Pair binding on a seven-site cluster with 13 bonds in the repulsive Hubbard model, over a range of U

The seven sites have one orbital each, and the 13 bonds are 1–2–3–4–5–6, 1–6, 1–7, 2–5, 3–6, 3–7, 4–6, 4–7 and 5–7. The Hamiltonian is H = −t Σ hᵢⱼ + U Σ nᵢ↑nᵢ↓, where hᵢⱼ = Σσ (c†ᵢσ cⱼσ + h.c.) hops along a bond. Here t = 1, so energies are in units of t.

E(N) is the lowest energy of this finite model with N electrons, and Δ = E(6) + E(4) − 2E(5) is negative when a pair binds. What is its sign throughout 3 ≤ U ≤ 12?

Lower bounds are rounded down, intervals where Δ's sign is proved are rounded inwards, and those that contain a change of sign outwards. Percentages come from the printed intervals.

The one-electron levels are −3.778, −0.711, 0 (three times), 1.489 and 3, so five free electrons leave an open shell, with one in the three orbitals at 0. Values on a grid prove nothing in between, but each E is a minimum of functions linear in U, and so is concave. It therefore lies above the chord through any two lower bounds, between their points, and below the straight line ⟨H(U)⟩ of any one trial state, whose slope is that state's number of doubly occupied sites. The lower bounds below come from verified Cholesky factorizations (the numbers of multiplets are 441 for N = 4, 735 for N = 5 and 1225 for N = 6; 2.8 s in all), and the lines from the lowest state at each point, rounded upwards.

U | E(4) ≥ | line above E(4) | E(5) ≥ | line above E(5) | E(6) ≥ | line above E(6)
3 | −7.6202 | −8.4475 + 0.2759U | −7.2042 | −8.3649 + 0.387U | −6.8192 | −8.2916 + 0.4909U
3.5 | −7.4912 | −8.336 + 0.2415U | −7.0218 | −8.2253 + 0.3439U | −6.5864 | −8.1328 + 0.4419U
4 | −7.3777 | −8.2304 + 0.2132U | −6.8592 | −8.0888 + 0.3075U | −6.3762 | −7.9749 + 0.3997U
5 | −7.1873 | −8.0378 + 0.1702U | −6.5822 | −7.8289 + 0.2494U | −6.0124 | −7.6672 + 0.331U
6 | −7.0335 | −7.8682 + 0.1392U | −6.3558 | −7.5887 + 0.2056U | −5.7092 | −7.3752 + 0.2777U
7 | −6.9065 | −7.7185 + 0.1161U | −6.1680 | −7.3687 + 0.1716U | −5.4534 | −7.1014 + 0.2355U
8 | −6.8116 | −7.4483 + 0.0796U | −6.0169 | −6.9809 + 0.1206U | −5.2356 | −6.8467 + 0.2015U
9 | −6.7377 | −7.355 + 0.0686U | −5.9059 | −6.8253 + 0.1022U | −5.0485 | −6.6111 + 0.1737U
12 | −6.5688 | −7.1225 + 0.0462U | −5.6596 | −6.4486 + 0.0658U | −4.6223 | −6.01 + 0.1157U

The lines above E(5) from U = 9 and 12 meet at U ≈ 10.349, at a height of −5.7676. The rival chord, under the mean of E(4) and E(6), is at −5.7593 there and clears both ends too, so Δ > 0 on that whole interval. Between U = 8 and 9, the chord under E(5) minus the line −7.1475 + 0.14055U above the mean of E(4) and E(6) goes from 0.0062 to −0.02335, which gives Δ < 0 from 8 up to 8.20. Between U = 9 and 8, the chord under the mean of E(4) and E(6) minus the line −6.8253 + 0.1022U above E(5) goes from 0.0124 to −0.0159, which gives Δ > 0 from 9 down to 8.57. The points were chosen one at a time, each near the middle of a stretch that was still open, skipping any where Δ is numerically near 0 at both ends. Using every interval's chords and the lines from its two ends, they decide this much:

point added | proved | share of the range left open
3 and 12 | Δ < 0 on (3, 3.07); Δ > 0 on (11.45, 12) | 93%
8 | Δ < 0 on (3, 3.1) and (7.94, 8.12); Δ > 0 on (10.47, 12) | 80%
6 | Δ < 0 on (3, 3.15), (5.8, 6.38) and (7.79, 8.12); Δ > 0 on (10.47, 12) | 71%
4 | Δ < 0 on (3, 3.39), (3.55, 4.32), (5.65, 6.38) and (7.79, 8.12); Δ > 0 on (10.47, 12) | 58%
9 | Δ < 0 on (3, 3.39), (3.55, 4.32), (5.65, 6.38) and (7.79, 8.2); Δ > 0 on (8.57, 12) | 36%
7 | Δ < 0 on (3, 3.39), (3.55, 4.32) and (5.65, 8.2); Δ > 0 on (8.57, 12) | 21%
5 | Δ < 0 on (3, 3.39) and (3.55, 8.2); Δ > 0 on (8.57, 12) | 5.9%
3.5 | Δ < 0 on (3, 8.2); Δ > 0 on (8.57, 12) | 4.1%

Δ changes sign somewhere in 8.20 ≤ U ≤ 8.57. Repulsion alone thus binds a pair here: at U = 4, two copies of the cluster gain at least 0.0353 (in units of t) by holding 4 and 6 electrons instead of 5 each.